The best order of 5 unequal ions in a quartic well

5 classical particles move on the x axis: 2 of kind A (charge q = 1, trap energy 0.25x⁴), 1 of kind B (charge q = 2, trap energy 0.5x⁴), 1 of kind C (charge q = 6, trap energy 1.5x⁴) and 1 of kind D (charge q = 9, trap energy 2.25x⁴). A pair at distance r adds qq′/r. Find the order in the ground state, and enclose its energy E₀.

Bounds, including the cost of other orders, are rounded outwards (lower ones down, upper ones up), and the closest rival's energy down and its slack up. Percentages come from the printed bounds.

In a fixed order each pair energy is convex in x′ − x, so it lies above its tangent at trial positions, a constant force qq′/r². The particles then decouple. With G the net force on one from the others, minimizing qx⁴/4 − Gx gives E ≥ E_trial − Σ [qx⁴/4 − Gx + ¾(G⁴/q)^(1/3)] for that whole order. Take ACBAD at −2.144, −1.299, −0.283, 0.313, 1.368. For each later particle, a row gives the distance, the pair energy and the force on that particle.
A₁ | 0.845, 7.100592, 8.4031 | 1.861, 1.074691, 0.5775 | 2.457, 0.407, 0.1656 | 3.512, 2.562642, 0.7297
C₂ | 1.016, 11.811024, 11.625 | 1.612, 3.722084, 2.309 | 2.667, 20.247469, 7.5919
B₃ | 0.596, 3.355705, 5.6304 | 1.651, 10.902483, 6.6036
A₄ | 1.055, 8.530806, 8.0861
particle | G | qx³ | slack
A₁ | −9.8759 | −9.8554 | 1.5×10⁻⁵
C₂ | −13.1228 | −13.1516 | 1.4×10⁻⁵
B₃ | −0.0315 | −0.0453 | 0.00021
A₄ | 0.0189 | 0.0307 | 0.00026
D₅ | 23.0113 | 23.041 | 8.7×10⁻⁶
The rows' pair energies sum to 11.144925 + 35.780577 + 14.258188 + 8.530806, and the trap adds 17.439098. The minimum for ACBAD is therefore in [87.15308, 87.15360].

trial for ACBAD | lower | upper | gap/E₀
equal spacing 0.9 from −2.2, matched to the equilibrium | 63 | 89 | 30%
equilibrium rounded to 0.1 | 86.1 | 87.3 | 1.4%
equilibrium rounded to 0.01 | 87.093 | 87.155 | 0.071%
equilibrium rounded to 0.001 | 87.15308 | 87.15360 | 0.00060%

The closest rival, ACABD, taken at −2.144, −1.298, −0.441, 0.144, 1.368, has the unbalanced forces 0.01566, −0.03347, 0.00564, −0.02343, 0.05107, so it can't go below its energy less its slack, 87.2240 − 0.0056 = 87.2184. Certifying all 30 orders (up to reflection) at their equilibria, in interval arithmetic, took 0.04 s. The table has the lowest 14 and the highest two.
rank | order | spacings | E, at least
1 | ACBAD | 0.85, 1.02, 0.60, 1.05 | 87.15357
2 | ACABD | 0.85, 0.86, 0.58, 1.22 | 87.2239
3 | CABAD | 0.81, 0.55, 0.57, 1.03 | 87.393
4 | CBAAD | 0.96, 0.54, 0.44, 1.01 | 87.425
5 | CAABD | 0.80, 0.42, 0.54, 1.19 | 87.588
6 | BCAAD | 0.95, 0.88, 0.47, 1.06 | 87.642
7 | ADABC | 1.01, 1.08, 0.60, 1.00 | 87.654
8 | ACBDA | 0.86, 1.07, 1.30, 1.02 | 87.726
9 | ADBAC | 1.01, 1.25, 0.58, 0.84 | 87.769
10 | AACBD | 0.42, 0.78, 1.09, 1.27 | 88.035
11 | ADACB | 1.02, 1.15, 0.96, 0.96 | 88.19
12 | ABCAD | 0.53, 0.93, 0.96, 1.12 | 88.47
13 | BACAD | 0.51, 0.79, 0.96, 1.12 | 88.63
14 | BDAAC | 1.12, 1.09, 0.47, 0.86 | 88.90
29 | AABDC | 0.41, 0.50, 1.15, 1.69 | 92.13
30 | BAADC | 0.50, 0.40, 0.98, 1.68 | 92.22
The first equilibrium's energy is at most 87.15358. So 87.15357 ≤ E₀ ≤ 87.15358, and the ground state is ACBAD. Any inequivalent order costs at least 0.070 more, about 0.080% of E₀.